Three lower bounds compared for a quartic-plus-sextic potential on the half-line

(a) A particle on the half-line x > 0, with ψ(0) = 0, has H = −d²/dx² + V with V = x⁶/10 + x⁴/4 (ħ²/2m = 1). E₀ is its lowest energy. Bound E₀ by a solvable potential, by a factorization and by Temple's inequality.
(b) As in (a), with V = 2x⁶ + x⁴/4.

Bounds are rounded outwards (lower ones down, upper ones up). Gaps, percentages and ratios of misses come from the rounded numbers as printed.

(a) Writing ψ = xf(x) makes f a radial function in 3 dimensions, with ∇²f = f″ + 2f′/x and weight x².

The harmonic potential V₀ = x² has levels eₙ = 4n + 3. Since
  V − V₀ + 27/40 = x⁶/10 + x⁴/4 − x² + 27/40 = (x² − 1)²(x²/10 + 1/20) + (2/5)(x² − 5/4)² ≥ 0
min–max gives E₀ ≥ 3 − 27/40 = 93/40.

For real W(x), integrating ‖f′ + Wf‖² by parts gives H = A†A + U, with A = d/dx + W and U = V + div W − W², where div W = W′ + 2W/x (it is enough to treat f that vanish near x = 0). As A†A ≥ 0, E₀ ≥ inf U, and a number lies under U if the difference can be written with no negative term. With W = bx³ + ax, U = (1/10 − b²)x⁶ + (1/4 − 2ab)x⁴ + (5b − a²)x² + 3a, and inf U is largest near a = 0.973 and b = 0.223. For W = 9x³/40 + 39x/40,
  div W = 9x²/8 + 117/40 and W² = 81x⁶/1600 + 351x⁴/800 + 1521x²/1600
  U = 79x⁶/1600 − 151x⁴/800 + 279x²/1600 + 117/40
  U − 3487/1200 = (x² − 2)²(79x²/1600 + 11/2560) + (57/12800)(x² − 2/3)² ≥ 0
so E₀ ≥ 3487/1200 > 2.905.

Let E₁ be the next level. The harmonic potential V₀ = 9x²/4 has levels eₙ = (3/2)(4n + 3). Since
  V − V₀ + 11/4 = x⁶/10 + x⁴/4 − 9x²/4 + 11/4 = (x² − 2)²(x²/10 + 51/80) + (1/80)(x² − 4)² ≥ 0
min–max gives E₁ ≥ 21/2 − 11/4 = 31/4. If E₁ ≥ ρ, then (H − E₀)(H − ρ) ≥ 0, so a state of mean energy η < ρ and variance σ² gives Temple's bounds η − σ²/(ρ − η) ≤ E₀ ≤ η.

For f = φ = e^(−3x²/4), (H − 9/2)f = (x⁶/10 + x⁴/4 − 9x²/4)φ. Averaging over the normalized φ², ⟨xⁿ⁺²⟩/⟨xⁿ⟩ = (n + 3)/3, so ⟨x²⟩ = 1, ⟨x⁴⟩ = 5/3, ⟨x⁶⟩ = 35/9, ⟨x⁸⟩ = 35/3, ⟨x¹⁰⟩ = 385/9 and ⟨x¹²⟩ = 5005/27. Then
  (f, (H − 9/2)f) = ⟨x⁶/10 + x⁴/4 − 9x²/4⟩ = 7/18 + 5/12 − 9/4 = −13/9
  ‖(H − 9/2)f‖² = ⟨x¹²/100 + x¹⁰/20 − 31x⁸/80 − 9x⁶/8 + 81x⁴/16⟩ = 1001/540 + 77/36 − 217/48 − 35/8 + 135/16 = 3817/1080
so η = 9/2 − 13/9 = 55/18 and σ² = 3817/1080 − (13/9)² = 4691/3240. Thus E₀ ≥ 55/18 − (4691/3240)/(31/4 − 55/18) = 6964/2535 > 2.747.

So 2.905 ≤ E₀ ≤ 3.056, a gap of 5.1% of the zero-point energy. Numerically (uncertified) E₀ ≈ 2.9679. On the same scale the lower bounds 2.325, 2.905 and 2.747 miss it by 22%, 2.1% and 7.4%, and the upper by 3.0%. Here the factorization comes 0.2209/0.0629 ≈ 3.5 times closer than Temple's inequality.

(b) The harmonic potential V₀ = 4x² has levels eₙ = 2(4n + 3). Since
  V − V₀ + 51/25 = 2x⁶ + x⁴/4 − 4x² + 51/25 = (x² − 4/5)²(2x² + 57/20) + (3/5)(x² − 3/5)² ≥ 0
min–max gives E₀ ≥ 6 − 51/25 = 99/25.

With W = bx³ + ax, U = (2 − b²)x⁶ + (1/4 − 2ab)x⁴ + (5b − a²)x² + 3a, and inf U is largest near a = 1.70 and b = 0.833. For W = 4x³/5 + 17x/10,
  div W = 4x² + 51/10 and W² = 16x⁶/25 + 68x⁴/25 + 289x²/100
  U = 34x⁶/25 − 247x⁴/100 + 111x²/100 + 51/10
  U − 127/25 = 34x⁶/25 − 247x⁴/100 + 111x²/100 + 1/50 = (x² − 11/12)²(34x²/25 + 7/300) + x²/100 + 17/43200 ≥ 0
so E₀ ≥ 127/25 = 5.08.

The harmonic potential V₀ = 9x² has levels eₙ = 3(4n + 3). Since
  V − V₀ + 7 = 2x⁶ + x⁴/4 − 9x² + 7 = (x² − 6/5)²(2x² + 83/20) + (9/10)(x² − 16/15)² ≥ 0
min–max gives E₁ ≥ 21 − 7 = 14.

For f = φ = e^(−3x²/2), (H − 9)f = (2x⁶ + x⁴/4 − 9x²)φ. Averaging over the normalized φ², ⟨xⁿ⁺²⟩/⟨xⁿ⟩ = (n + 3)/6, so ⟨x²⟩ = 1/2, ⟨x⁴⟩ = 5/12, ⟨x⁶⟩ = 35/72, ⟨x⁸⟩ = 35/48, ⟨x¹⁰⟩ = 385/288 and ⟨x¹²⟩ = 5005/1728. Then
  (f, (H − 9)f) = ⟨2x⁶ + x⁴/4 − 9x²⟩ = 35/36 + 5/48 − 9/2 = −493/144
  ‖(H − 9)f‖² = ⟨4x¹² + x¹⁰ − 575x⁸/16 − 9x⁶/2 + 81x⁴⟩ = 5005/432 + 385/288 − 20125/768 − 35/16 + 135/4 = 126355/6912
so η = 9 − 493/144 = 803/144 and σ² = 126355/6912 − (493/144)² = 8501/1296. Thus E₀ ≥ 803/144 − (8501/1296)/(14 − 803/144) > 4.79.

So 5.08 ≤ E₀ ≤ 5.58, a gap of 9.4% of the zero-point energy. Numerically (uncertified) E₀ ≈ 5.295. On the same scale the lower bounds 3.96, 5.08 and 4.79 miss it by 25%, 4.1% and 9.5%, and the upper by 5.4%. Here the factorization comes 0.505/0.215 ≈ 2.3 times closer than Temple's inequality.